Barta bounds for the even (0,0) level of charges 2 and −1 in a plane at R = 1.5

An electron in ℝ² has H = −½Δ − 2/r_A + 1/r_B in atomic units, with A and B fixed 1.5 apart. With ξ = (r_A+r_B)/1.5 and η = (r_B−r_A)/1.5, the even (0,0) state is f(ξ)g(η), where f has no node and g has no node. We enclose its energy E without any integral.

Bounds are rounded outwards (lower ones down, upper ones up). Gaps come from the printed bounds.

For E = −(8/9)p², 2r_Ar_B(H−E) acts on fg as the sum of
X = −(ξ²−1)∂² − ξ∂ + p²(ξ²−1) − 1.5ξ and Y = −(1−η²)∂² + η∂ + p²(1−η²) − 4.5η.
X's lowest eigenvalue α and Y's lowest β grow with p and cancel at this level, so α + β ≥ 0 at some p proves E ≥ −(8/9)p². By Barta's inequality they lie within the ranges of Xf/f and Yg/g for positive trial functions.

From below, take p = 2.875, t = (ξ−1)/(ξ+1) in [0,1), and f = (ξ+1)^(−0.239) e^(−2.875ξ)h(t). Then Xf/f has the term (5.75×0.261 − 1.5)ξ ≥ 0.00075, and the rest is 1.4938 − 0.1766t − [t(1−t)²h″ + (0.5 − 13.978t + 1.978t²)h′]/h. Put h = exp(∫v dt) with v = 0.015. That makes the rest
1.4863 + 0.0328t − 0.0292t² − 0.0002t³,
whose turning and end values are 1.4863 at t = 0, 1.4954 at 0.56 and 1.4896 at 1. Adding the ξ term's 0.00075, α ≥ 1.487.
Put g = exp(∫v dη) with v = 3.135 − 0.16η + 0.044η². Then Yg/g = 8.2656 − 4.5η − 8.2656η² − (1−η²)(9.6682 − 0.9152η + 0.3015η² − 0.0141η³ + 0.0019η⁴) + η(3.135 − 0.16η + 0.044η²)
= −1.4026 − 0.4498η + 0.9411η² − 0.8571η³ + 0.2995η⁴ − 0.0141η⁵ + 0.0019η⁶,
whose turning and end values are 1.1610 at η = −1, −1.4812 at 0.54, −1.4804 at 0.78, −1.4810 at 0.996 and −1.4810 at 1. So β ≥ −1.482, α + β ≥ 0.005, and E ≥ −(8/9)(2.875)² ≥ −7.348. Here and below, coefficients are shown rounded, but each step and value uses the exact ones.

From above, take p = 2.85, and f = (ξ+1)^(−0.24) e^(−2.85ξ)h(t). Then Xf/f has the term (5.7×0.26 − 1.5)ξ ≤ −0.018, and the rest is 1.488 − 0.1776t − [t(1−t)²h″ + (0.5 − 13.88t + 1.98t²)h′]/h. Put h = exp(∫v dt) with v = 0.01. That makes the rest
1.483 − 0.0389t − 0.0196t² − 0.0001t³,
which runs from 1.4830 at t = 0 to 1.4244 at 1. Adding the ξ term's −0.018, α ≤ 1.465.
Put g = exp(∫v dη) with v = 3.78 − 1.48η + 0.72η². Then Yg/g = 8.1225 − 4.5η − 8.1225η² − (1−η²)(12.8084 − 9.7488η + 7.6336η² − 2.1312η³ + 0.5184η⁴) + η(3.78 − 1.48η + 0.72η²)
= −4.6859 + 9.0288η − 4.4277η² − 6.8976η³ + 7.1152η⁴ − 2.1312η⁵ + 0.5184η⁶,
whose turning and end values are −1.4800 at η = −1, −9.1020 at −0.58, −1.4754 at 0.78, −1.4915 at 0.93 and −1.4800 at 1. So β ≤ −1.475, α + β ≤ −0.01, and E ≤ −(8/9)(2.85)² ≤ −7.22.

At p = 2.875, α's floor 1.487 becomes 1.31 without the coefficient 0.015. At p = 2.875, β's floor −1.482 becomes −4.62 without the coefficient 3.135, −1.94 without the coefficient −0.16 and −1.525 without the coefficient 0.044.

Tuning p and the polynomials in the two exponents, of the listed degrees in t and η, gives these bounds on E. It starts from a fit to the finite-difference results below. The slack is how far the floors lie under α and β at the true p.
degrees | lower | upper | gap/(−E) | slack under α, β | time
0, 0 | −33.9 | none | – | 0.2, 3 | 5 ms
0, 1 | −7.85 | −1.98 | 80% | 0.2, 0.01 | 40 ms
1, 2 | −7.34 | −6.79 | 7.5% | 0.0009, 0.002 | 80 ms
1, 3 | −7.331 | −7.263 | 0.93% | 0.0009, 0.0004 | 80 ms
2, 4 | −7.328 | −7.316 | 0.16% | 1×10⁻⁵, 0.0001 | 0.1 s
3, 6 | −7.3271 | −7.3258 | 0.018% | <10⁻⁶, 2×10⁻⁵ | 0.1 s
4, 8 | −7.32702 | −7.32685 | 0.0023% | <10⁻⁶, 4×10⁻⁵ | 0.3 s

Finite differences, uncertified, give E ≈ −7.32698 and α = −β ≈ 1.484. At degree 3, the best Yg/g touches its floor at 0.58 (weight 0.11) and 0.96 (weight 0.89), the weights being the Lagrange multipliers of the search for the highest floor. As a distribution these have ⟨η⟩ = 0.92 and ⟨η²⟩ = 0.86, against the true 0.91 and 0.85.